Ground-state bootstrap of an anharmonic well in a magnetic field

A spinless particle of unit mass and charge moves in ℝ³, with ħ = 1, in a uniform field B = 3 along z. H = ½(p − A)² + V, with A = ½B(−y, x, 0) and
  V = −0.5(x² + y² + z²) + 0.1(x² + y² + z²)² + 2(x²y² + x²z² + y²z²) + x².
Bound the ground energy E₀ on both sides.

Bounds, including those on V and trial energies, are rounded outwards (lower ones down, upper ones up). Widths, growth factors and percentages come from the printed numbers, and keep two significant digits.

Expanded,
  H = 0.5p_x² + 0.5p_y² + 0.5p_z² − 1.5xp_y + 1.5yp_x + 0.1x⁴ + 2.2x²y² + 2.2x²z² + 0.1y⁴ + 2.2y²z² + 0.1z⁴ + 1.625x² + 0.625y² − 0.5z².
Means are averaged over the symmetries z → −z; (x, y) → (−x, −y); y → −y with complex conjugation. The equations of motion are
  i[H, x] = p_x + 1.5y
  i[H, y] = p_y − 1.5x
  i[H, z] = p_z
  i[H, p_x] = 1.5p_y − 0.4x³ − 4.4xy² − 4.4xz² − 3.25x
  i[H, p_y] = −1.5p_x − 4.4x²y − 0.4y³ − 4.4yz² − 1.25y
  i[H, p_z] = −4.4x²z − 4.4y²z − 0.4z³ + z
and stationarity gives
  O = xy: ⟨xp_y⟩ + ⟨yp_x⟩ − 1.5⟨x²⟩ + 1.5⟨y²⟩ = 0
  O = xp_x: ⟨p_x²⟩ + 1.5⟨xp_y⟩ + 1.5⟨yp_x⟩ − 0.4⟨x⁴⟩ − 4.4⟨x²y²⟩ − 4.4⟨x²z²⟩ − 3.25⟨x²⟩ = 0
  O = yp_y: ⟨p_y²⟩ − 1.5⟨xp_y⟩ − 1.5⟨yp_x⟩ − 4.4⟨x²y²⟩ − 0.4⟨y⁴⟩ − 4.4⟨y²z²⟩ − 1.25⟨y²⟩ = 0
  O = zp_z: ⟨p_z²⟩ − 4.4⟨x²z²⟩ − 4.4⟨y²z²⟩ − 0.4⟨z⁴⟩ + ⟨z²⟩ = 0
No operator lowers the ground energy, so ⟨O†[H, O]⟩ ≥ 0:
  O = x − iy: −⟨xp_y⟩ + ⟨yp_x⟩ + 1.5⟨x²⟩ + 1.5⟨y²⟩ + 1 ≥ 0
  O = p_x + ip_y: −1.5⟨p_x²⟩ − 1.5⟨p_y²⟩ + 0.4⟨x³p_y⟩ − 4.4⟨x²yp_x⟩ + 4.4⟨xy²p_y⟩ + 4.4⟨xz²p_y⟩ − 0.4⟨y³p_x⟩ − 4.4⟨yz²p_x⟩ + 3.25⟨xp_y⟩ − 1.25⟨yp_x⟩ + 2.8⟨x²⟩ + 2.8⟨y²⟩ + 4.4⟨z²⟩ + 2.25 ≥ 0
  O = p_x − ip_y: 1.5⟨p_x²⟩ + 1.5⟨p_y²⟩ − 0.4⟨x³p_y⟩ + 4.4⟨x²yp_x⟩ − 4.4⟨xy²p_y⟩ − 4.4⟨xz²p_y⟩ + 0.4⟨y³p_x⟩ + 4.4⟨yz²p_x⟩ − 3.25⟨xp_y⟩ + 1.25⟨yp_x⟩ + 2.8⟨x²⟩ + 2.8⟨y²⟩ + 4.4⟨z²⟩ + 2.25 ≥ 0
  O = p_x − ix: −⟨p_x²⟩ + 1.5⟨xp_y⟩ − 1.5⟨yp_x⟩ − 0.4⟨x⁴⟩ − 4.4⟨x²y²⟩ − 4.4⟨x²z²⟩ − 2.65⟨x²⟩ + 2.2⟨y²⟩ + 2.2⟨z²⟩ + 2.125 ≥ 0
  O = p_z − iz: −⟨p_z²⟩ − 4.4⟨x²z²⟩ − 4.4⟨y²z²⟩ − 0.4⟨z⁴⟩ + 2.2⟨x²⟩ + 2.2⟨y²⟩ + 1.6⟨z²⟩ ≥ 0
Products of x and p are Weyl-ordered.

The lowest Landau level and V ≥ −0.626, which a sum of squares proves, give E₀ ≥ 0.874. With mixed moments, H equals 1.05 + 2.00848x²y² + 2.008x²z² + 2.002y²z² + Σ v†Gv, where the positive pivots of G's Gaussian elimination show that it is a sum of squares:
  v = (z², y², x², 1), G = [0.1, 0.099, 0.096, −0.27308; 0.099, 0.1, 0.09576, −0.272; 0.096, 0.09576, 0.1, −0.264; −0.27308, −0.272, −0.264, 0.8224], pivots ≈ 0.10, 0.0020, 0.0076, 0.075
    v†Gv = 0.1x⁴ + 0.19152x²y² + 0.192x²z² + 0.1y⁴ + 0.198y²z² + 0.1z⁴ − 0.528x² − 0.544y² − 0.54616z² + 0.8224
  v = (p_y, ip_x, iy, x), G = [0.5, −0.4329, −0.7204, −0.75; −0.4329, 0.5, 0.75, 1.004; −0.7204, 0.75, 1.169, 1.438; −0.75, 1.004, 1.438, 2.153], pivots ≈ 0.50, 0.13, 0.0037, 0.023
    v†Gv = 0.5p_x² + 0.5p_y² − 1.5xp_y + 1.5yp_x + 2.153x² + 1.169y² − 1.7244
  v = (ip_z, z), G = [0.5, 0.148; 0.148, 0.04616], pivots ≈ 0.50, 0.0024
    v†Gv = 0.5p_z² + 0.04616z² − 0.148
So E₀ ≥ 1.05.

By themselves, squares O†O with O above weight 2 add nothing, since their leading terms can't cancel. They count in the rows that impose both ⟨O†O⟩ ≥ 0 and ⟨O†[H, O]⟩ ≥ 0. The weights are 1 for x, y and z and 2 for each momentum. The table has the least and greatest ⟨H⟩ that the constraints allow, for all O up to a weight, from exactly checked semidefinite duals. The width between them is relative to E₀ − min V ≈ 2.87.

constraints | free moments | lower | upper | width | seconds
squares only | 14 | 1.14 | none | — | 0.04
both, weight 2 | 13 | 1.14 | 3.94 | 0.98 | 0.09
both, weight 3 | 34 | 2.232 | 2.44 | 0.072 | 0.2
both, weight 4 | 71 | 2.24280 | 2.2479 | 0.0018 | 1
both, weight 5 | 139 | 2.2430829 | 2.243130 | 1.6×10⁻⁵ | 10
both, weight 6 | 245 | 2.24308748 | 2.24308789 | 1.4×10⁻⁷ | 120

A trial state with 24 oscillator states a mode gives E₀ ≤ 2.24308755. With constraints left out at weight 4, each bound's distance from the opposite end of the best interval, [2.24308748, 2.24308755], grows by the factor in brackets:

restriction | lower | upper
momenta appear in no product | 2.193 (×170) | 3.59 (×280)
no product of two momenta | 2.2410 (×7.3) | 2.2505 (×1.5)
no O above weight 2 mixes variables | 1.48 (×2700) | 3.74 (×310)
⟨O†[H, O]⟩ ≥ 0 only to weight 3, stationarity kept | 2.232 (×39) | 2.44 (×41)
⟨O†O⟩ only to weight 3 | 2.2359 (×25) | 2.308 (×13)

With ⟨H⟩ at most the trial state's energy, the constraints bound other means, beside uncertified values.

mean of | certified at weight 4 | an optimum with squares only
L = xp_y − yp_x | [0.0484, 0.0511] | 0.67
x² + y² | [0.4822, 0.4843] | 1.02
x² − y² | [−0.1180, −0.1153] | −0.68
(x² + y²)² | [0.4840, 0.4893] | 2.78

The trial states (x + iy)ᵐ exp(−(x² + y²)/4v − z²/1.4) have energies
  m = 0: 0.25/v + 6129/28000 + 3.79v + 2.8v² ≤ 2.325 at v = 0.22
  m = 1: 0.5/v − 35871/28000 + 7.58v + 8.4v² ≤ 3.063 at v = 0.21
At B = 0, weight 4 and a trial state put the ground energy in [1.66292, 1.66340], so the diamagnetic shift is in [0.579687, 0.580168]. Keeping the zero-field state adds B²⟨x² + y²⟩/8 ≈ 0.723, which is 25% above the shift's upper bound. In other fields, at weight 4:

B | E₀ | ⟨xp_y − yp_x⟩
1.5 | [1.8244, 1.8312] | [0.0278, 0.0335]
4.5 | [2.8049, 2.8084] | [0.055, 0.067]
6 | [3.4382, 3.4407] | [0.056, 0.069]